One electron on the bare nuclei of C₄H₄N₂ (SMILES N#CCCC#N)

The 10 nuclei of C₄H₄N₂ are fixed by this idealized Z-matrix, in bohr and degrees:
N1
C2 N1 2.2
C3 C2 2.75 N1 180
C4 C3 2.9 C2 112
C5 C4 2.75 C3 112 C2 −75
N6 C5 2.2 C4 180
H7 C3 2.05 C2 109 C4 120
H8 C3 2.05 C2 110 C4 −125
H9 C4 2.05 C3 109 C2 165
H10 C4 2.05 C3 111 C2 50
One nonrelativistic electron in ℝ³ has H = −½Δ − Σ Zᵢ/rᵢ in atomic units. We enclose the deepest levels of this ion, C₄H₄N₂⁴¹⁺.

Bounds are rounded outwards (lower ones down, upper ones up). Percentages come from the printed numbers.

Near a nucleus Z, the other 9 attract by Φ + U₁ + U₂ + …, where the multipole Uₗ has the angular mean square (Mₗrˡ)²/(2l+1), so M₁ is the field. Its 1s level should be near e = −Z²/2 − Φ. Distances are shown rounded, but all sums use them unrounded.
N1: Φ = 6/2.2 + 6/4.95 + 6/6.61 + 6/7.41 + 7/8.65 + 1/5.94 + 1/5.97 + 1/8.45 + 1/6.60 ≈ 7.071, so e ≈ −31.571. The fields, 1.2 from C2, 0.24 from C3, 0.14 from C4, 0.11 from C5 and 5 more, combine to M₁ = 1.85; M₂ = 0.648 and M₃ = 0.269.
C2: Φ = 7/2.2 + 6/2.75 + 6/4.68 + 6/5.85 + 7/7.41 + 1/3.93 + 1/3.95 + 1/6.40 + 1/5.06 ≈ 9.475, so e ≈ −27.475. The fields, 1.4 from N1, 0.79 from C3, 0.27 from C4, 0.18 from C5 and 5 more, combine to M₁ = 0.400; M₂ = 1.00 and M₃ = 0.193.
C3: Φ = 7/4.95 + 6/2.75 + 6/2.9 + 6/4.68 + 7/6.61 + 2×1/2.05 + 1/4.06 + 1/4.11 ≈ 9.470, so e ≈ −27.470. The fields, 0.79 from C2, 0.71 from C4, 0.29 from N1, 0.27 from C5 and 5 more, combine to M₁ = 1.04; M₂ = 0.247 and M₃ = 0.242.
C4: Φ = 7/6.61 + 6/4.68 + 6/2.9 + 6/2.75 + 7/4.95 + 1/4.05 + 1/4.13 + 2×1/2.05 ≈ 9.470, so e ≈ −27.470. The fields, 0.79 from C5, 0.71 from C3, 0.29 from N6, 0.27 from C2 and 5 more, combine to M₁ = 1.03; M₂ = 0.249 and M₃ = 0.242.
C5: Φ = 7/7.41 + 6/5.85 + 6/4.68 + 6/2.75 + 7/2.2 + 1/6.39 + 1/5.08 + 1/3.92 + 1/3.98 ≈ 9.474, so e ≈ −27.474. The fields, 1.4 from N6, 0.79 from C4, 0.27 from C3, 0.18 from C2 and 5 more, combine to M₁ = 0.401; M₂ = 1.00 and M₃ = 0.193.
N6: Φ = 7/8.65 + 6/7.41 + 6/6.61 + 6/4.95 + 6/2.2 + 1/8.44 + 1/6.61 + 1/5.93 + 1/6.005 ≈ 7.071, so e ≈ −31.571. The fields, 1.2 from C5, 0.24 from C4, 0.14 from C3, 0.11 from C2 and 5 more, combine to M₁ = 1.85; M₂ = 0.648 and M₃ = 0.269.

Cutting space into disjoint balls and their exterior, with Neumann conditions, lowers every level. For a nucleus alone in a ball of radius d, the slopes of hydrogen's regular s and p solutions at Zd give floors, in units of Z²: N (d = 0.8) has its first two levels above −0.503×49 and −0.181×49; C (d = 0.9) has its first two levels above −0.504×36 and −0.183×36; H (d = 0.6) has no level under −2.557. In C2's ball the others attract by at most Σ Z/(distance − 0.9) ≈ 7/1.3 + 6/1.85 + 6/3.78 + 6/4.95 + 7/6.51 + 1/3.03 + 1/3.05 + 1/5.50 + 1/4.16, which rounds up to 13.6. The exterior's potential is harmonic, so it is lowest on some ball's surface. For each ball, here are that attraction, the floors under its first two levels, and the floor under the potential on its surface.
ball | others | first | second | surface
N1, N6 | 9.3 | −34.0 | −18.2 | −18.1
C2, C5 | 13.6 | −31.8 | −20.2 | −20.3
C3, C4 | 13.2 | −31.4 | −19.8 | −19.9
H8 (the worst H) | 12.3 | −14.9 | – | −14.0
So at most 6 levels lie under ρ = −20.3, set by C2's surface, and the ground energy is at least −34, against −882 for the united atom.

With that count, Temple's lower bound lies about σ²/(−20.3 − e) under the energy of a trial function with variance σ². A plain 1s has σ² ≈ M₁²/Z² + 9M₂²/2Z⁴ + 45M₃²/Z⁶. The factor 1 + Σ Uₗ(1/(lZ²) + r/((l+1)Z)), over l ≤ L, cancels those multipoles and gains about 9M₁²/4Z⁴ + 15M₂²/2Z⁶ + 525M₃²/8Z⁸.
N1: σ² ≈ 1.85²/49 + 0.648²/534 + 0.269²/2614 ≈ 0.071, and with every remainder bounded it is at most 0.071, costing 0.071/11.3 = 0.0063. Polarizing gains 0.0032 + 2.7×10⁻⁵ + 8.2×10⁻⁷, and leaves σ² ≤ 0.0013, 0.00015, 9.7×10⁻⁵ for L = 1, 2, 3.
C2: σ² ≈ 0.400²/36 + 1.00²/288 + 0.193²/1037 ≈ 0.0080, and with every remainder bounded it is at most 0.0082, costing 0.0082/7.18 = 0.0011. Polarizing gains 0.00028 + 0.00016 + 1.5×10⁻⁶, and leaves σ² ≤ 0.0037, 9.7×10⁻⁵, 4.8×10⁻⁵ for L = 1, 2, 3.
C3: σ² ≈ 1.04²/36 + 0.247²/288 + 0.242²/1037 ≈ 0.030, and with every remainder bounded it is at most 0.031, costing 0.031/7.17 = 0.0043. Polarizing gains 0.0019 + 9.8×10⁻⁶ + 2.3×10⁻⁶, and leaves σ² ≤ 0.00034, 0.00012, 4.0×10⁻⁵ for L = 1, 2, 3.
C4: σ² ≈ 1.03²/36 + 0.249²/288 + 0.242²/1037 ≈ 0.030, and with every remainder bounded it is at most 0.031, costing 0.031/7.17 = 0.0043. Polarizing gains 0.0018 + 1.0×10⁻⁵ + 2.3×10⁻⁶, and leaves σ² ≤ 0.00034, 0.00012, 4.0×10⁻⁵ for L = 1, 2, 3.
C5: σ² ≈ 0.401²/36 + 1.00²/288 + 0.193²/1037 ≈ 0.0080, and with every remainder bounded it is at most 0.0082, costing 0.0082/7.17 = 0.0011. Polarizing gains 0.00028 + 0.00016 + 1.5×10⁻⁶, and leaves σ² ≤ 0.0037, 9.7×10⁻⁵, 4.8×10⁻⁵ for L = 1, 2, 3.
N6: σ² ≈ 1.85²/49 + 0.648²/534 + 0.269²/2614 ≈ 0.071, and with every remainder bounded it is at most 0.071, costing 0.071/11.3 = 0.0063. Polarizing gains 0.0032 + 2.7×10⁻⁵ + 8.2×10⁻⁷, and leaves σ² ≤ 0.0013, 0.00015, 9.7×10⁻⁵ for L = 1, 2, 3.

Lehmann's method treats the 6 functions together: if (H−λ)(H−ρ) is negative on the span of m of them, m levels lie between λ and ρ. Terms between sites are bounded by Cauchy–Schwarz. This and Ritz's upper bounds take 0.7 s of interval arithmetic. The table has each level's enclosure without polarization, its widths before rounding as L grows, and the best enclosure.
level | near | L=0 | widths at L=1, 2, 3 | best | width/Φ
1 | N1 | [−31.5775, −31.5711] | 0.0001, 1×10⁻⁵, 8×10⁻⁶ | [−31.574374, −31.574365] | 0.0001%
2 | N6 | [−31.5769, −31.5705] | 0.0001, 1×10⁻⁵, 8×10⁻⁶ | [−31.573836, −31.573827] | 0.0001%
3 | C2 | [−27.4765, −27.4751] | 0.0006, 0.0001, 0.0001 | [−27.4757, −27.4755] | 0.002%
4 | C5 | [−27.4755, −27.4739] | 0.0006, 0.0001, 0.0001 | [−27.4746, −27.4744] | 0.002%
5 | C3 | [−27.4748, −27.4702] | 0.0004, 0.0004, 0.0004 | [−27.4725, −27.4720] | 0.005%
6 | C4 | [−27.4743, −27.4697] | 0.0004, 0.0004, 0.0004 | [−27.4719, −27.4715] | 0.004%

Only the rounding of the Z-matrix makes Φ differ within {N1, N6}, {C2, C5} and {C3, C4}, which symmetry would make equivalent. The C levels spread over at least 0.00360, from C2 up to C4. To more digits N1's e is in [−31.5711071, −31.5711070], so level 1 lies between 0.00325 and 0.00327 below it. The balls' −34 was 7.7% too low.